Contact forces on a line: energy bounds for ABCD with masses 3 : 1 : 3 : 3

Particles on a continuous line, at zero total momentum, have H = Σpᵢ²/2mᵢ − Σgᵢⱼ δ(xᵢ − xⱼ), with ħ = 1, masses m_A = 3, m_B = 1, m_C = 3 and m_D = 3, and couplings g_AB = 2, g_AC = 3, g_AD = 4, g_BC = 3, g_BD = 1 and g_CD = 1. Bound the bottom E of the spectrum of ABCD, and test its stability.

Bounds given as decimals are rounded outwards (lower ones down, upper ones up), and decimal values of ε down. Percentages come from the printed numbers.

Pairs. If the kinetic energy is shared out as Σaᵢⱼpᵢⱼ², with pᵢⱼ conjugate to xᵢ − xⱼ, each attractive pair contributes at least −g²/4a. With μ the reduced mass, the naive a = 1/(6μ) drops the pairs' overall motion, and Hall and Post's a = (mᵢ + mⱼ)/(2μΣm) does not. Their optimized version also mixes spectators' momenta into each pᵢⱼ (particles are numbered alphabetically). Percentages are gaps to the best upper bound, relative to its size.
The attractive pairs AB, AC, AD, BC, BD and CD get a = (2/9, 1/9, 1/9, 2/9, 2/9, 1/9) and E ≥ −9/2 − 81/4 − 36 − 81/8 − 9/8 − 9/4 = −297/4 (117%), or a = (4/15, 1/5, 1/5, 4/15, 4/15, 1/5) and E ≥ −15/4 − 45/4 − 20 − 135/16 − 15/16 − 5/4 = −365/8 (33%). With p₁₂ = (p₁ − p₂)/2 + (29/100)p₃ + (9/25)p₄, p₁₃ = (p₁ − p₃)/2 + (4/21)p₄, p₁₄ = (p₁ − p₄)/2 + (3/34)p₂ + (2/17)p₃, p₂₃ = (p₂ − p₃)/2 − (29/100)p₁ − (7/25)p₄, p₂₄ = (p₂ − p₄)/2 − (33/106)p₁ − (25/106)p₃ and p₃₄ = (p₃ − p₄)/2 − (2/25)p₁ + (3/50)p₂, the shares can be a = (0.24136, 0.23556, 0.28668, 0.37121, 0.12836, 0.083549), rounded down, and E ≥ −38.65 (13%).

Orderings. Cut space into the orderings of the particles, and split each contact's g into shares y and y′ for the two orderings that meet there. In one ordering, give the particles numbers u that step up by y from left to right. Completing the squares |∂ᵢΨ + 2mᵢuᵢΨ|², with Σmu shifted to 0, absorbs those shares and leaves the energy ε = −2[Σmu² − (Σmu)²/Σm], so E ≥ min ε. One choice is y = g/2. Another is Barta's, 2mᵢuᵢ = −∂ᵢ ln ψ for ψ = exp(−Σκᵢⱼ|xᵢ − xⱼ|) with κ = μg, and then ε is ψ's local energy. Mirror images are counted together.
Here κ = 3/2 (AB), 9/2 (AC), 6 (AD), 9/4 (BC), 3/4 (BD) and 3/2 (CD).
ordering | ε for y = g/2 | 2mu from ψ | its ε
ABCD | −129/4 | −12, −3/2, 21/4, 33/4 | −657/16
ABDC | −261/20 | −12, −3/2, 21/4, 33/4 | −657/16
ACBD | −201/5 | −12, 3/4, 3, 33/4 | −639/16
ACDB | −81/5 | −12, 3/4, 27/4, 9/2 | −669/16
ADBC | −969/20 | −12, 15/4, 0, 33/4 | −603/16
ADCB | −129/4 | −12, 15/4, 15/4, 9/2 | −621/16
BACD | −429/20 | −9/2, −9, 21/4, 33/4 | −633/16
BADC | −129/4 | −9/2, −9, 21/4, 33/4 | −633/16
BCAD | −1101/20 | −9/2, −15/4, 0, 33/4 | −381/16
BDAC | −234/5 | −9/2, −27/4, 3, 33/4 | −489/16
CABD | −144/5 | −33/4, −3, 3, 33/4 | −459/16
CBAD | −249/4 | −33/4, 0, 0, 33/4 | −363/16
Halving is limited by CBAD, where u = (0, 3/2, 5/2, 9/2) and E ≥ −2[327/4 − (45/2)²/10] = −249/4 (82%). Barta's choice is limited by ACDB, and gives E ≥ −669/16 (22%).

Best shares. Maximizing min ε, with y + y′ ≥ g at each contact, is a convex problem, whose solution is rounded here. The last column compares its multipliers with the orderings' probabilities in the best one-term trial state, each rounded so that they add up to 1.
ordering | y | ε | probability
ABCD | 1.081, 1.54, 0.467 | −34.47 | 0.044 / 0.041
ABDC | 1.254, 1.344, 0.533 | −34.45 | 0.043 / 0.042
ACBD | 1.771, 1.46, −0.084 | −34.43 | 0.050 / 0.048
ACDB | 1.978, 0.829, 1.084 | −34.45 | 0.098 / 0.095
ADBC | 2.251, −0.344, 1.411 | −34.44 | 0.060 / 0.060
ADCB | 2.328, 0.171, 1.589 | −34.45 | 0.118 / 0.116
BACD | 0.919, 2.072, 0.575 | −34.44 | 0.107 / 0.099
BADC | 0.746, 2.225, 0.425 | −34.43 | 0.112 / 0.101
BCAD | 1.575, 0.928, 1.672 | −34.46 | 0.129 / 0.143
BDAC | 0.881, 1.775, 1.022 | −34.45 | 0.118 / 0.120
CABD | 1.229, 1.792, 0.119 | −34.46 | 0.056 / 0.061
CBAD | 1.425, 0.208, 1.749 | −34.44 | 0.065 / 0.074
So E ≥ −34.47, and with six decimals in y, E ≥ −34.45 (0.58%, 0.1 s).

Upper bounds. The state exp(−Σ c × gap between neighbours) is continuous if each rate c depends only on the two groups that the gap separates, and an ordering then has weight Π1/c, as does its mirror image.
Barta's ψ has c = 12 (A|BCD), 9/2 (B|ACD), 33/4 (C|ABD), 33/4 (D|ABC), 27/2 (AB|CD), 45/4 (AC|BD) and 33/4 (AD|BC), and the weighted mean of its ε gives E ≤ −33.88. Rates (11, 4.5, 8.7, 8.9, 13, 11, 9) give −34.08, and a sum of six such terms gives −34.25 (7.1 s).

Result. The same method bounds the fragments, whose energies are the break-up thresholds. For the whole cluster, −34.45 ≤ E ≤ −34.25. The thresholds obey E(ACD) ≥ −23.37, E(BC) + E(AD) ≥ −15.38, E(ABD) ≥ −15.29 and E(ABC) ≥ −14.72, and the rest are no lower than the last, so ABCD is stable by at least 10.